A Schur complement for the five-state quantum Potts model on an open chain of three sites

The bonds ⟨ij⟩ are 1–2, 2–3. Each site has one of five colours. A bond with equal colours has energy J, and each change of one site's colour has amplitude −h. Enclose the lowest eigenvalue E₀ for
  (a) J = 4; h = 3
  (b) J = 2; h = 1
  (c) J = −6; h = 1

Bounds, including intermediate ones, are rounded outwards (lower ones down, upper ones up). Percentages come from the rounded numbers as printed.

(a) No off-diagonal element is positive, so by Perron–Frobenius some ground state is nonnegative and has every symmetry. Up to the site permutation (1 3), and renaming the colours, the amplitudes (with their weights) are ψ₁ on AAA (5), ψ₂ on AAB (40), ψ₃ on ABA (20), ψ₄ on ABC (60). The weight w counts the configurations that share an amplitude. H is symmetric for the squared norm Σ wψ², and ⟨H⟩ = Σ wψ(Hψ)/Σ wψ². On the amplitudes, H acts as
  (Hψ)₁ = 8ψ₁ − 24ψ₂ − 12ψ₃
  (Hψ)₂ = −3ψ₁ − 8ψ₂ − 3ψ₃ − 18ψ₄
  (Hψ)₃ = −3ψ₁ − 6ψ₂ − 9ψ₃ − 18ψ₄
  (Hψ)₄ = −12ψ₂ − 6ψ₃ − 18ψ₄

Single out ψ₄, which has the lowest diagonal entry. Call its index a, and write Hₐₖ for the coefficient of ψₖ in (Hψ)ₐ. The block Q of the other amplitudes has no positive off-diagonal element. So for any positive vector u, it exceeds the diagonal matrix of the ratios dₖ = (Qu)ₖ/uₖ by a sum of squares. Eliminating those amplitudes then proves H ≥ E, if E is below every dₖ and Σₖ HₐₖHₖₐ/(dₖ − E) ≤ Hₐₐ − E. With u = (1, …, 1) the ratios are −28, −14, −18, and E = −34.81 passes:
  216/(−14 + 34.81) + 108/(−18 + 34.81) ≤ 16.8044 ≤ −18 + 34.81 = 16.81.

With u = (8, 9, 10) the ratios are −34, −14, −84/5, and E = −34.58 passes:
  216/(−14 + 34.58) + 108/(−84/5 + 34.58) ≤ 16.5699 ≤ −18 + 34.58 = 16.58.

For an upper bound, ψ = (5, 5, 6, 6) has Hψ = (−152, −181, −207, −204) and ⟨H⟩ = (−3800 − 36200 − 24840 − 73440)/(125 + 1000 + 720 + 2160) ≤ −34.5268. Second-order perturbation theory, Hₐₐ − Σₖ HₐₖHₖₐ/(Hₖₖ − Hₐₐ), gives −18 − 108/5 − 12 = −51.6, provably too low.

Hence −34.58 ≤ E₀ ≤ −34.5268, a gap of 0.15% of the trial energy's depth below the best unsymmetrized configuration (at 0). Numerically (uncertified) E₀ ≈ −34.5578, so the upper bound has 58% of the slack.

(b) Now
  (Hψ)₁ = 4ψ₁ − 8ψ₂ − 4ψ₃
  (Hψ)₂ = −ψ₁ − 2ψ₂ − ψ₃ − 6ψ₄
  (Hψ)₃ = −ψ₁ − 2ψ₂ − 3ψ₃ − 6ψ₄
  (Hψ)₄ = −4ψ₂ − 2ψ₃ − 6ψ₄

Single out ψ₄. With u = (1, …, 1) the ratios are −8, −4, −6, and E = −11.44 passes:
  24/(−4 + 11.44) + 12/(−6 + 11.44) ≤ 5.4317 ≤ −6 + 11.44 = 5.44.

With u = (9, 10, 12) the ratios are −92/9, −41/10, −65/12, and E = −11.35 passes:
  24/(−41/10 + 11.35) + 12/(−65/12 + 11.35) ≤ 5.3329 ≤ −6 + 11.35 = 5.35.

For an upper bound, ψ = (3, 4, 5, 5) has Hψ = (−40, −46, −56, −56) and ⟨H⟩ = (−600 − 7360 − 5600 − 16800)/(45 + 640 + 500 + 1500) = −2024/179 ≤ −11.3072. Second-order perturbation theory gives −6 − 6 − 4 = −16, provably too low.

Hence −11.35 ≤ E₀ ≤ −11.3072, a gap of 0.38% of the trial energy's depth below the best unsymmetrized configuration (at 0). Numerically E₀ ≈ −11.3139, so the lower bound has 84% of the slack.

(c) Now
  (Hψ)₁ = −12ψ₁ − 8ψ₂ − 4ψ₃
  (Hψ)₂ = −ψ₁ − 10ψ₂ − ψ₃ − 6ψ₄
  (Hψ)₃ = −ψ₁ − 2ψ₂ − 3ψ₃ − 6ψ₄
  (Hψ)₄ = −4ψ₂ − 2ψ₃ − 6ψ₄

Single out ψ₁. With u = (5, 3, 3) the ratios are −71/5, −37/3, −44/3, and E = −16.48 passes:
  8/(−71/5 + 16.48) + 4/(−37/3 + 16.48) ≤ 4.4735 ≤ −12 + 16.48 = 4.48.

For an upper bound, ψ = (25, 10, 6, 5) has Hψ = (−404, −161, −93, −82) and ⟨H⟩ = (−50500 − 64400 − 11160 − 24600)/(3125 + 4000 + 720 + 1500) ≤ −16.1219. Second-order perturbation theory gives −12 − 4 − 4/9 ≈ −16.444, within the bounds.

Hence −16.48 ≤ E₀ ≤ −16.1219, a gap of 8.7% of the trial energy's depth below the best unsymmetrized configuration (at −12). Numerically E₀ ≈ −16.1247, so the lower bound has over 99% of the slack.